How much charge puts OH⁸⁺'s 2pπ level at −7.03125?

An electron in ℝ³ has H = −½Δ − λ(8/r_A + 1/r_B) in atomic units, with A and B fixed 0.8 apart. 2pπ is the lowest level with axial angular momentum 1. We enclose the coupling λ at which its energy is −7.03125.

Bounds are rounded outwards (lower ones down, upper ones up), and the denominator ⟨P·WP⟩ is rounded down. Gaps come from the printed bounds.

Put ξ = (r_A+r_B)/0.8, η = (r_B−r_A)/0.8 and ψ = (x+iy)e^(−1.5ξ)P(ξ,η), with AB along z. Times 2r_Ar_B, the equation becomes LP = λWP, with W = 7.2ξ + 5.6η ≥ 1.6 and
LP = −(ξ²−1)(P_ξξ − 3P_ξ) − 4ξ(P_ξ − 1.5P) − (1−η²)(P_ηη − 2.25P) + 4ηP_η.
L is symmetric for the weight [(ξ²−1)(1−η²)]e^(−3ξ), under which ξ and η are independent, with ⟨ξ⟩ = 7/4, ⟨ξ²⟩ = 10/3, ⟨η²⟩ = 1/5, ⟨η⁴⟩ = 3/35, ⟨η⁶⟩ = 1/21, ⟨η⁸⟩ = 1/33 and ⟨η¹⁰⟩ = 3/143.

λ is the lowest eigenvalue of this problem, and Temple's bound needs a floor ρ under the second. The values of 1/λ are the eigenvalues of the attraction relative to −½Δ + 7.03125. For one charge Z they are (4/15)Z times 1/2 (once), 1/3, 1/4, …, from hydrogen's levels at m = 1. By Weyl's inequality, the sum's second is at most A's second plus B's first. So 1/λ₂ ≤ (32/15)(1/3) + (4/15)(1/2), and ρ = 45/38 will do. Adding the two top ones already gives λ ≥ 5/6.

L acts as
L(1) = 2.25 + 6ξ − 2.25η²,
L(η) = 6.25η + 6ξη − 2.25η³,
L(η²) = −2 + 12.25η² + 6ξη² − 2.25η⁴,
L(η³) = −6η + 20.25η³ + 6ξη³ − 2.25η⁵,
so P = 3 + 4η + 3η² + η³ has LP = 0.75 + 18ξ + 19η + 24ξη + 30η² + 18ξη² + 11.25η³ + 6ξη³ − 6.75η⁴ − 2.25η⁵ and WP = 21.6ξ + 16.8η + 28.8ξη + 22.4η² + 21.6ξη² + 16.8η³ + 7.2ξη³ + 5.6η⁴.
Then ⟨P·LP⟩/⟨P·WP⟩ ≈ 228.1390/260.9200, the mean, is between 0.87436 and 0.87437, so λ ≤ 0.87437. The residual f = LP − 0.87WP is
0.75 − 0.792ξ + 4.384η − 1.056ξη + 10.512η² − 0.792ξη² − 3.366η³ − 0.264ξη³ − 11.622η⁴ − 2.25η⁵.
Averaged over η, f² is about 5.631 − 4.822ξ + 1.206ξ², and its exact coefficients give ⟨f²⟩ ≤ 1.22. The variance is at most ⟨f²/W⟩/⟨P·WP⟩, and W ≥ 1.6 puts that under 1.22/(1.6×260.9200) ≤ 0.00293. Temple's bound, mean − variance/(ρ − mean), is λ ≥ 0.87436 − 0.00293/(45/38 − 0.87437) ≥ 0.8649.

Goerisch's device recovers what W ≥ 1.6 wastes: for any polynomial w, ⟨f²/W⟩ ≤ 2⟨fw⟩ − ⟨Ww²⟩ + ⟨(f−Ww)²⟩/1.6. From 0.763 at w = 0, the best w of degrees (0,1) in ξ and η gives 0.742 (λ ≥ 0.86518), (1,2) gives 0.549 (λ ≥ 0.86756), (1,4) gives 0.123 (λ ≥ 0.87283), (2,6) gives 0.0986 (λ ≥ 0.87314) and (4,8) gives 0.0942 (λ ≥ 0.87319).

At w = 0, dropping any term but the 3 from 3 + 4η + 3η² + η³ leaves only λ ≤ 0.963 without 4η, [0.333, 0.897] without 3η² and [0.805, 0.877] without η³.

Lehmann's method maximizes Temple's bound over all P of given degrees in ξ and η, still with ρ = 45/38. The small w has the same degrees as P, and the large w, which the gap refers to, one more in ξ and two more in η. Each row raises whichever degree turns out to help more.
degrees | λ ≥ (small w) | λ ≥ (large w) | λ ≤ | gap/λ | time
(0,0) | none | 0.714 | 0.977 | 30% | 2 ms
(0,1) | 0.732 | 0.853 | 0.890 | 4.2% | 3 ms
(0,2) | 0.8525 | 0.8698 | 0.8756 | 0.66% | 4 ms
(0,3) | 0.8693 | 0.8732 | 0.8743 | 0.13% | 6 ms
(1,3) | 0.87279 | 0.87364 | 0.87409 | 0.051% | 20 ms
(1,4) | 0.873763 | 0.873964 | 0.874031 | 0.0077% | 30 ms
(2,4) | 0.873935 | 0.874000 | 0.874025 | 0.0029% | 50 ms
(2,5) | 0.8739968 | 0.8740158 | 0.8740224 | 0.00076% | 80 ms
(3,5) | 0.8740166 | 0.8740205 | 0.8740220 | 0.00017% | 0.1 s

By scaling, charges 8 and 1 at the distance 0.8λ have the energy (−7.03125)/λ². By the virial theorem, distance times energy falls as they part, so OH⁸⁺ at 0.8 has 2pπ below (−7.03125)/0.874022 ≤ −8.044.